Gap of a frustration-free condensate with 3 modes

N bosons with annihilators a, b, c have the Hamiltonian H/N, where H = B₁†B₁ + 2B₂†B₂ + B₃†B₃ and
B₁ = ab − 2ac
B₂ = ab − 2bc
B₃ = ac − bc
Bound the least nonzero level Δ as N → ∞.

All bounds are rounded outwards (lower ones down, upper ones up). The percentage width comes from the printed bounds.

H is a sum of positive terms hᵢⱼ, one for each pair of particles. On monomials in the creation operators it acts by differentiation, and is an integer matrix. Two particles: H = [[3,−2,−4], [−2,5,−1], [−4,−1,9]] on ab,ac,bc; and H = 0 on any other pair. So a pair term has norm 11.

Upper bounds. A condensate φ on which every B vanishes has zero energy. Move one boson to an eigenvector of the weighted sum of ∇B∇Bᵀ/|φ|². That state is an eigenstate of H/N up to an error of order 1/√N, so each nonzero eigenvalue x is at least Δ. For example, by amplitudes a:b:c,
1:0:0 has [[0,0,0], [0,3,−2], [0,−2,5]], x(x² − 8x + 11) = 0, so Δ ≤ 4 − √5 ≤ 1.764.
0:1:0 has [[3,0,−4], [0,0,0], [−4,0,9]], x(x − 1)(x − 11) = 0, so Δ ≤ 1.
0:0:1 has [[5,−1,0], [−1,9,0], [0,0,0]], x(x² − 14x + 44) = 0, so Δ ≤ 7 − √5 ≤ 4.764.
2:2:1 has [[9,−1,−16], [−1,5,−8], [−16,−8,48]]/9, x(9x² − 62x + 44) = 0, so Δ ≤ (31 − √565)/9 ≤ 0.8034.

Lower bounds. H² sums products of pair terms that coincide (≥ 0), share one particle (T) or are disjoint (R ≥ 0). If T + tR ≥ κH for n particles and some fixed t, averaging over the n-subsets of N particles gives T + tR(n − 3)/(N − 3) ≥ κH(N − 2)/(n − 2). For large N the left side is at most H², so Δ ≥ κ/(n − 2). For n = 3, κ is the least generalized eigenvalue away from the zero mode. On the class of connected states on which H acts:
a²b,a²c,ab²,abc,ac²,b²c,bc²: H = [[6,−4,0,−4,0,0,0], [−4,10,0,−1,0,0,0], [0,0,6,−2,0,−8,0], [−8,−2,−4,17,−4,−2,−8], [0,0,0,−2,10,0,−2], [0,0,−8,−1,0,18,0], [0,0,0,−4,−2,0,18]], T = [[26,−32,16,−42,16,8,32], [−32,58,4,−5,4,2,8], [16,4,50,−26,8,−96,16], [−84,−10,−52,216,−68,−26,−180], [16,4,8,−34,52,4,−28], [8,2,−96,−13,4,194,8], [32,8,16,−90,−28,8,164]], (κ − 11)(κ⁵ − 23κ⁴ + 102κ³ + 582κ² − 3828κ + 1936) = 0, κ = −5.363
That proves nothing.

Lower bounds on Δ as n grows. Knabe's version uses only the n-particle gap ε and the pair term's norm, and the other columns are κ/(n − 2):
n | largest matrix | gap ε of H ≥ | Knabe (ε − 11)/(n − 2) | t = 0 | t = 1 | t = 100 | seconds
3 | 7 | 2.504 | none | fails (≈ −5.4) | fails (≈ −5.4) | fails (≈ −5.4) | 0.01
4 | 12 | 2.61 | none | fails (≈ −2.9) | fails (≈ −2.6) | fails (≈ −1.7) | 0.01
5 | 18 | 2.909 | none | fails (≈ −2.0) | fails (≈ −1.6) | fails (≈ −0.77) | 0.01
7 | 33 | 3.804 | none | fails (≈ −1.1) | fails (≈ −0.74) | 0.155 | 0.02
10 | 63 | 5.658 | none | fails (≈ −0.63) | fails (≈ −0.19) | 0.647 | 0.03
15 | 133 | 9.665 | none | fails (≈ −0.29) | 0.203 | 0.773 | 0.08
25 | 348 | 18.07 | 0.307 | fails (≈ −0.037) | 0.475 | 0.789 | 0.7

So 0.789 ≤ Δ ≤ 0.8034, a width of 1.8% of the upper bound. A worst state (uncertified) at n = 25, t = 100 has mean composition 44:45:11%, against 44:44:11% (100% in all before rounding) for the best condensate above.